Building the Kantorovich potential of four electrons on 8 sites of a square lattice

A finite lattice model has four electrons, at most one per site. The sites are A (1,0), B (2,0), C (0,1), D (1,1), E (2,1), F (1,2), G (2,2), H (1,3):

    A B
  C D E
    F G
    H

The Coulomb pair energy 60/r is rounded to w = 60, 42, 30, 27, 20, 19 at squared distances r² = 1, 2, 4, 5, 9, 10. The mean occupations are ρ = A 0.35, B 0.25, C 0.35, D 0.95, E 0.75, F 0.75, G 0.5, H 0.1. A plan is a mixture of configurations (lists of occupied sites) with these means, and V is the least mean repulsion of any plan. No quantum state with these occupations has less.

The pair energies are
   B  C  D  E  F  G  H
A 60 42 60 42 30 27 20
B    27 42 60 27 30 19
C       60 30 42 27 27
D          60 60 42 30
E             42 60 27
F                60 60
G                   42

Given any potential u on the sites, call a configuration's repulsion minus its sum of u its net energy. If c is the lowest of the 70 net energies, averaging gives V ≥ c + Σ u_i ρ_i. Start from the Hartree potential Σ_{j≠i} w_ij ρ_j, rounded: u = A 156, B 153, C 149, D 167, E 161, F 156, G 161, H 136. The lowest is BCGH, with c = 172 − 153 − 149 − 161 − 136 = −427, so V ≥ −427 + 635.5 = 208.5.

If every lowest configuration has at most k electrons in a set S, but ρ(S) > k, raising u on S by δ gains δ(ρ(S) − k), until a fuller configuration ties. Each step scans many sets for an S with a large gain. It lists the configurations that are lowest, then one that ties with them soonest and its present net energy.
1. S = DEF has ρ = 2.45 but gets none from BCGH. ACEH has 1 there, at 188 − 156 − 149 − 161 − 136 = −414, so δ = 13. Now u = (156, 153, 149, 180, 174, 169, 161, 136), c = −427, V ≥ 240.35.
2. S = DE has ρ = 1.7 but gets at most 1 from ACEH, BCGH. ADEH has 2 there, at 239 − 156 − 180 − 174 − 136 = −407, so δ = 20. Now u = (156, 153, 149, 200, 194, 169, 161, 136), c = −447, V ≥ 254.35.
3. S = DEFG has ρ = 2.95 but gets at most 2 from ACEH, ADEH. DEGH has 3 there, at 261 − 200 − 194 − 161 − 136 = −430, so δ = 17. Now u = (156, 153, 149, 217, 211, 186, 178, 136), c = −481, V ≥ 270.5.
4. S = ACDFG has ρ = 2.9 but gets 2 from ADEH, DEGH. ADEF has 3 there, at 294 − 156 − 217 − 211 − 186 = −476, so δ = 5. Now u = (161, 153, 154, 222, 211, 191, 183, 136), c = −491, V ≥ 275.
5. S = BCFH has ρ = 1.45 but gets 1 from ADEF, ADEH, CDEG, DEGH. ACEF has 2 there, at 228 − 161 − 154 − 211 − 191 = −489, so δ = 2. Now u = (161, 155, 156, 222, 211, 193, 183, 138), c = −493, V ≥ 275.9.
6. S = BCDF has ρ = 2.3 but gets at most 2 from ACEF, ADEF, ADEH, BDGH, CDEG, CDEH, DEGH. BDFG has 3 there, at 261 − 155 − 222 − 193 − 183 = −492, so δ = 1. Now u = (161, 156, 157, 223, 211, 194, 183, 138), c = −495, V ≥ 276.2.
7. S = CDF has ρ = 2.05 but gets at most 2 from ACEF, ADEF, BDFG, BDGH, CDEG, CDEH. CDEF has 3 there, at 294 − 157 − 223 − 211 − 194 = −491, so δ = 4. Now u = (161, 156, 161, 227, 211, 198, 183, 138), c = −503, V ≥ 276.4.
8. S = EFGH has ρ = 2.1 but gets 2 from ACEF, ADEF, BDFG, CDEF, CDEG, CDEH. DEGH has 3 there, at 261 − 227 − 211 − 183 − 138 = −498, so δ = 5. Now u = (161, 156, 161, 227, 216, 203, 188, 143), c = −513, V ≥ 276.9.

The lowest configurations can now be mixed into ρ, and such a plan attains the bound:
probability | configuration | repulsion | sum of u
0.3 | ADEF | 60 + 42 + 30 + 60 + 60 + 42 = 294 | 807
0.25 | BDFG | 42 + 27 + 30 + 60 + 42 + 60 = 261 | 774
0.15 | CDEF | 60 + 30 + 42 + 60 + 60 + 42 = 294 | 807
0.15 | CDEG | 60 + 30 + 27 + 60 + 42 + 60 = 279 | 792
0.1 | DEGH | 60 + 42 + 30 + 60 + 27 + 42 = 261 | 774
0.05 | ACEF | 42 + 42 + 30 + 30 + 42 + 42 = 228 | 741
Hence V = 0.3·294 + 0.25·261 + 0.15·294 + 0.15·279 + 0.1·261 + 0.05·228 = 276.9, which is 40.72 below the mean field, Σ_{i<j} w_ij ρ_i ρ_j ≈ 317.62. Relative to that 40.72, the gap was 168% initially, 55% after step 2, 4.7% after step 4, 1.7% after step 6 and 1.2% after step 7.

An error in the potential leaves the bound valid, at this price:
change | a lowest configuration | change in c | change in Σ u_i ρ_i | loss
u_D + 5 | ADEF | −5 | 4.75 | 0.25
u_D − 5 | ACEF | 0 | −4.75 | 4.75
u_F + 5 | ACEF | −5 | 3.75 | 1.25
u_F − 5 | CDEG | 0 | −3.75 | 3.75
u_A + 5 | ACEF | −5 | 1.75 | 3.25
u_A − 5 | BDFG | 0 | −1.75 | 1.75
u_B + 5 | BDFG | −5 | 1.25 | 3.75
u_B − 5 | ACEF | 0 | −1.25 | 1.25